Two-electron density-matrix bounds for singlet BeGe, (6e, 8o)

The bond length is set to 2.17 Å. H is the Coulomb Hamiltonian of 6 electrons in the 8 natural orbitals of a ¹B₁ CASSCF/cc-pVDZ solution, with 15 inner orbitals (8 a₁, 1 a₂, 3 b₁, 3 b₂) kept full. This finite model is defined by its integrals in double precision, and its lower bounds say nothing about the continuum.

Orbitals (C2v labels; main atomic weights; outer means beyond the valence shells):
1 (a₁): σ; Ge 4s 62%, Be 2s 19%
2 (a₁): σ on Ge; Ge 4p 56%, Ge 4s 32%
3 (b₁): Ge 4pπ
4 (a₁): σ on Be; Be 2s 55%, Be 2p 33%
5 (b₂): Ge 4pπ
6 (b₂): partly outer π
7 (a₁): partly outer σ
8 (b₁): partly outer π

The determinant Φ with occupations |22200000⟩ lies at −2089.7262 hartree. E is H's lowest singlet eigenvalue, in millihartree (mEh) from there, and −E will be called the correlation energy. How closely does each positivity condition bound E, and what does it forbid?

Energy bounds are rounded outwards (lower ones down, upper ones up). The gaps and percentages that follow come from the printed numbers.

⟨H⟩ is linear in the one- and two-electron density matrices (the moments), so its minimum under conditions that every state obeys is a lower bound, here certified in interval arithmetic. The minimizing moments are called the optimum. With annihilators a, occupations n = a†a and their total N, ⟨B†B⟩ ≥ 0 for any linear combination B of monomials aa (D), a†a† (Q) or a†a (G). For aaa (T1) or a†aa (T2), the three-electron terms cancel in ⟨B†B + BB†⟩ ≥ 0. The moments are spin-invariant, and obey the sum rules ⟨X(N − 6)⟩ = ⟨XS_z⟩ = 0 for X = 1 or a†a. So the 6 electrons form 6 singlet and 9 triplet pairs, and the 10 holes 15 and 30. The 352 distinct moments fill blocks of these sizes.
operators | A₁ | A₂ | B₁ | B₂
D, Q, spin 0 | 16 | 4 | 8 | 8
D, Q, spin 1 | 8 | 4 | 8 | 8
G, spin 0 | 24 | 8 | 16 | 16
G, spin 1 | 24 | 8 | 16 | 16
T1, spin 1/2 | 52 | 32 | 42 | 42
T1, spin 3/2 | 12 | 16 | 14 | 14
T2, spin 1/2 | 160 | 96 | 128 | 128
T2, spin 3/2 | 64 | 48 | 56 | 56

Full CI (288 ¹B₁ functions) gives a state Ψ with the leading weights |22110000⟩ 0.935, |20112000⟩ 0.017, |11111100⟩ 0.0076, |02112000⟩ 0.0052, |21010011⟩ 0.0040, |20110020⟩ 0.0036 and occupations 1.959, 1.921, 0.999, 0.999, 0.061, 0.022, 0.021, 0.018. By symmetry Φ has no weight in it, so the correlation energy here includes a change of configuration. Another singlet lies only about 29 mEh higher, so an optimum may resemble a mixture of states more than Ψ. Ψ proves E ≤ −190.203 and is numerically exact, so a lower bound's gap to that is its own slack.

In the ladder, Pauli caps each spin orbital at one electron. An eigenvalue is the least value of a condition's mean square over B with coefficients of norm 1, and the last column has those below −10⁻⁵ of the next two conditions, at each optimum.
conditions | E ≥ | gap | gap over −E | seconds | eigenvalues
D | −1473 | 1282.797 | 674% | 0.1 | Q −1.9, G −5.8
D+Pauli | −1082 | 891.797 | 469% | 0.1 | Q −1.0, G −3.6
DQ | −536 | 345.797 | 182% | 0.1 | G −0.98, T1 −0.31
DG | −220.8 | 30.597 | 16% | 0.2 | Q −0.12, T1 −0.13
DQG | −213.0 | 22.797 | 12% | 0.2 | T1 −0.026, T2 −0.035
DQG+T1 | −204.46 | 14.257 | 7.5% | 0.4 | T2 −0.013
DQG+T2 | −191.276 | 1.073 | 0.56% | 2.1 | T1 −0.00036
DQG+T1+T2 | −191.268 | 1.065 | 0.56% | 2.4 | –

D alone lets orbital 2 [σ on Ge] hold 2.88 electrons, and Pauli closes 30% of the D gap.

The D+Pauli optimum violates Q, for example on orbitals 1 [σ] and 2 [σ on Ge]. Take B₁ = a†₂↑a†₂↓ and B₂ = a†₁↑a†₁↓.
rounded mean of | Ψ | D+Pauli
B₁†B₁ = (1−n₂↑)(1−n₂↓) = 1 − n₂↑ − n₂↓ + n₂↑n₂↓ | 0.028 | 0.113
B₂†B₂ = (1−n₁↑)(1−n₁↓) = 1 − n₁↑ − n₁↓ + n₁↑n₁↓ | 0.012 | 0.003
B₁†B₂ = a₂↓a₂↑a†₁↑a†₁↓ = a†₁↑a†₁↓a₂↓a₂↑ | 0.011 | −1.018
In the last column the cross term's size exceeds the Cauchy–Schwarz limit √(0.113×0.003) = 0.018. For B = B₁ + B₂, ⟨B†B⟩ = 0.113 + 0.003 − 2×1.018 = −1.920, against 0.062 in Ψ. In all, Q closes 61% of the D+Pauli gap. Imposing this 2×2 block alone gives E ≥ −1004, or 14% of the gain from Q. All of Q on these 2 orbitals gives E ≥ −930, or 28% of that gain.

The DQ optimum violates G, for example on orbitals 1 [σ] and 2 [σ on Ge]. For B = a†₁↑a₂↑, B†B = (1−n₁↑)n₂↑ = n₂↑ − n₁↑n₂↑ has the mean 0.019 in Ψ, but −0.266 in that optimum. In all, G closes 93% of the DQ gap. Imposing this inequality alone gives E ≥ −524, or 3.7% of the gain from G. All of G on these 2 orbitals gives E ≥ −520, or 5.0% of that gain.

The DG optimum violates Q, for example on orbitals 2 [σ on Ge] and 3 [Ge 4pπ]. Take B₁ = a†₂↑a†₂↓ and B₂ = a†₃↑a†₃↓.
rounded mean of | Ψ | DG
B₁†B₁ = (1−n₂↑)(1−n₂↓) = 1 − n₂↑ − n₂↓ + n₂↑n₂↓ | 0.028 | 0.024
B₂†B₂ = (1−n₃↑)(1−n₃↓) = 1 − n₃↑ − n₃↓ + n₃↑n₃↓ | 0.005 | 0.016
B₁†B₂ = a₂↓a₂↑a†₃↑a†₃↓ = a†₃↑a†₃↓a₂↓a₂↑ | 0.000 | −0.085
In the last column the cross term's size exceeds the Cauchy–Schwarz limit √(0.024×0.016) = 0.020. For B = B₁ + B₂, ⟨B†B⟩ = 0.024 + 0.016 − 2×0.085 = −0.130, against 0.033 in Ψ. In all, Q closes 25% of the DG gap. Imposing this 2×2 block alone gives E ≥ −220.3, or 6.4% of the gain from Q. All of Q on these 2 orbitals gives E ≥ −220.3, or 6.4% of that gain.

The DQG optimum violates T1, for example on orbitals 2 [σ on Ge] and 4 [σ on Be]. For B = a₄↓a₄↑a₂↑ (braces are anticommutators), {B†, B} = n₂↑n₄↑n₄↓ + (1−n₂↑)(1−n₄↑)(1−n₄↓) = 1 − n₂↑ − n₄↑ − n₄↓ + n₂↑n₄↑ + n₂↑n₄↓ + n₄↑n₄↓ has the mean 0.001 in Ψ, but −0.010 in that optimum. In all, T1 closes 37% of the DQG gap. Imposing this inequality alone gives E ≥ −212.8, or 2.3% of the gain from T1. All of T1 on these 2 orbitals gives E ≥ −212.8, or 2.3% of that gain.

The DQG optimum violates T2, for example on orbitals 2 [σ on Ge], 3 [Ge 4pπ] and 4 [σ on Be]. Take B₁ = a†₃↓a₄↓a₄↑ and B₂ = a†₃↓a₄↑a₂↓.
rounded mean of | Ψ | DQG
{B₁†, B₁} = (1−n₃↓)n₄↑n₄↓ + n₃↓(1−n₄↑)(1−n₄↓) = n₃↓ − n₃↓n₄↑ − n₃↓n₄↓ + n₄↑n₄↓ | 0.001 | 0.067
{B₂†, B₂} = n₂↓(1−n₃↓)n₄↑ + (1−n₂↓)n₃↓(1−n₄↑) | 0.006 | 0.033
{B₁†, B₂} = −[(1−n₃↓)n₄↑ − n₃↓(1−n₄↑)]a†₄↓a₂↓ = (n₃↓ − n₄↑)a†₄↓a₂↓ | −0.001 | 0.059
In the last column the cross term's size exceeds the Cauchy–Schwarz limit √(0.067×0.033) = 0.047. For B = B₁ − B₂, ⟨B†B + BB†⟩ = 0.067 + 0.033 − 2×0.059 = −0.018, against 0.009 in Ψ. In all, T2 closes 95% of the DQG gap. Imposing this 2×2 block alone gains next to nothing. All of T2 on these 3 orbitals gives E ≥ −212.7, or 1.4% of the gain from T2.

The DQG+T1 optimum violates T2, for example on orbitals 5 [Ge 4pπ] and 6 [partly outer π]. For B = a†₆↓a₆↑a₅↑, {B†, B} = n₅↑n₆↑(1−n₆↓) + (1−n₅↑)(1−n₆↑)n₆↓ = n₆↓ + n₅↑n₆↑ − n₅↑n₆↓ − n₆↑n₆↓ has the mean 0.001 in Ψ, but −0.004 in that optimum. In all, T2 closes 93% of the DQG+T1 gap. Imposing this inequality alone gives E ≥ −204.15, or 2.3% of the gain from T2. All of T2 on these 2 orbitals gives E ≥ −203.96, or 3.8% of that gain.

The optima's moments, here and above, are uncertified. In this selection, n with no arrow counts both spins, and S is an orbital's spin.
rounded mean of | Ψ | DQG+T1+T2 | DQG+T1 | DQG | DQ
n₁ | 1.959 | 1.956 | 1.938 | 1.925 | 1.635
n₂ | 1.921 | 1.914 | 1.859 | 1.842 | 1.379
n₃ | 0.999 | 1.001 | 1.042 | 1.074 | 0.793
n₄ | 0.999 | 0.997 | 0.955 | 0.923 | 0.822
n₅ | 0.061 | 0.068 | 0.123 | 0.137 | 0.628
n₆ | 0.022 | 0.023 | 0.028 | 0.032 | 0.281
n₇ | 0.021 | 0.022 | 0.026 | 0.029 | 0.177
n₈ | 0.018 | 0.020 | 0.028 | 0.037 | 0.285
a†₅↑a†₅↓a₂↓a₂↑ | −0.127 | −0.130 | −0.113 | −0.096 | 0.167
a†₅↑a†₅↓a₁↓a₁↑ | −0.072 | −0.073 | −0.093 | −0.105 | −0.245
a†₇↑a†₇↓a₂↓a₂↑ | −0.059 | −0.059 | −0.063 | −0.071 | −0.182
S₃·S₄ | −0.736 | −0.729 | −0.656 | −0.617 | −0.099
S₁·S₂ | −0.008 | −0.009 | −0.012 | −0.012 | 0.185

So −191.268 ≤ E ≤ −190.203.